Temple and Schur bounds for Mn₄ as a butterfly

All 4 sites are Mn²⁺ (s = 5/2). H = Σ J Sᵢ·Sⱼ over 5 bonds (model values, cm⁻¹):
J = 4 on 1–3
J = 3 on 1–2, 1–4, 2–4
J = 2 on 2–3
Bound E(S), the lowest energy of total spin S, and find the ground state's spin.

Bounds are rounded outwards (lower ones down, upper ones up), and the squared elements w and the terms of Schur's sum are rounded up. Errors and differences come from the printed numbers.

With S(…) summing spins, H is H₀ = 3 S₁·S(3,4) + 3 S(1,3,4)·S₂ plus V = S₁·S₃ − S₂·S₃. If S(3,4) and S(1,3,4) have spins a and b, H₀ has Kambe's levels ε = −1.5 a(a+1) + 1.5 S(S+1) − 26.25. Piece by piece,
  S₁·S₃ ≥ −(5/2)×(5/2 + 1) = −8.75
  −S₂·S₃ ≥ −(5/2)×(5/2) = −6.25
So V ≥ −8.75 − 6.25 = −15.

By Weyl, a sector's nth level is at least its nth ε − 15; ρ is this bound for n = 2. Its first Kambe state has ⟨H⟩ = η ≥ E, where each bond of V adds J × projection factors × the dot product of the groups it joins. V's squared elements w to other states follow from 6j symbols, and only nonzero ones are listed. Temple gives E ≥ η − Σw/(ρ − η) if η < ρ. The Schur complement gives E ≥ L if L < ρ and Σ w/(ε − 15 − L) ≤ η − L.

S = 0, 6 multiplets: (a, b) = (5, 5/2) at ε = −71.25, (4, 5/2) at −56.25, (3, 5/2) at −44.25, (2, 5/2) at −35.25, …
  η = −71.25 + 1×(1/2)×(−15) − 1×(6/7)×(−35/4) = −71.25, and ρ = −71.25.
  To (4, 5/2) at −56.25: w = (1 + 1)²×275/144 < 7.639
  Temple fails, as η ≥ ρ.
  Schur: L = −74.014 works, as 7.639/2.764 ≤ 2.7638 ≤ 2.764.

S = 1, 15 multiplets: (a, b) = (5, 5/2) at ε = −68.25, (5, 7/2) at −68.25, (4, 3/2) at −53.25, (4, 5/2) at −53.25, …
  η = −68.25 + 1×(1/2)×(−15) − 1×(6/7)×(−31/4) = −1935/28, between −69.1072 and −69.1071. The lowest ε is degenerate, so Weyl's E ≥ −83.25 stands.

S = 2, 21 multiplets: (a, b) = (5, 5/2) at ε = −62.25, (5, 7/2) at −62.25, (5, 9/2) at −62.25, (4, 3/2) at −47.25, …
  η = −62.25 + 1×(1/2)×(−15) − 1×(6/7)×(−23/4) = −1815/28, between −64.8215 and −64.8214. The lowest ε is degenerate, so Weyl's E ≥ −77.25 stands.

Diagonalization certifies −71.77484 ≤ E(0) ≤ −71.77483. Errors from that upper end, relative to η − E ≈ −71.25 + 71.77483 = 0.52483, with Schur and Ritz keeping the lowest Kambe states exactly:
  Weyl: ≥ −86.25 (2758%)
  1 state: ≥ −74.014 (427%), ≤ −71.25 (100%)
  2 states: ≥ −71.815 (7.7%), ≤ −71.743 (6.1%)
  3 states: ≥ −71.7760 (0.22%), ≤ −71.7731 (0.33%)
  5 states: ≥ −71.77485 (<0.01%), ≤ −71.77483 (<0.01%)

For other spins Weyl gives E(3) ≥ −68.25 from (5, 5/2), E(4) ≥ −56.25 from (5, 5/2), E(5) ≥ −41.25 from (5, 5/2), and no less for the rest. That leaves S = 0, 1 and 2 open. With every sector diagonalized, E(0) ≤ −71.77483 and any other spin has E ≥ −70.2269, so 0 is lowest, by at least 1.54793 cm⁻¹.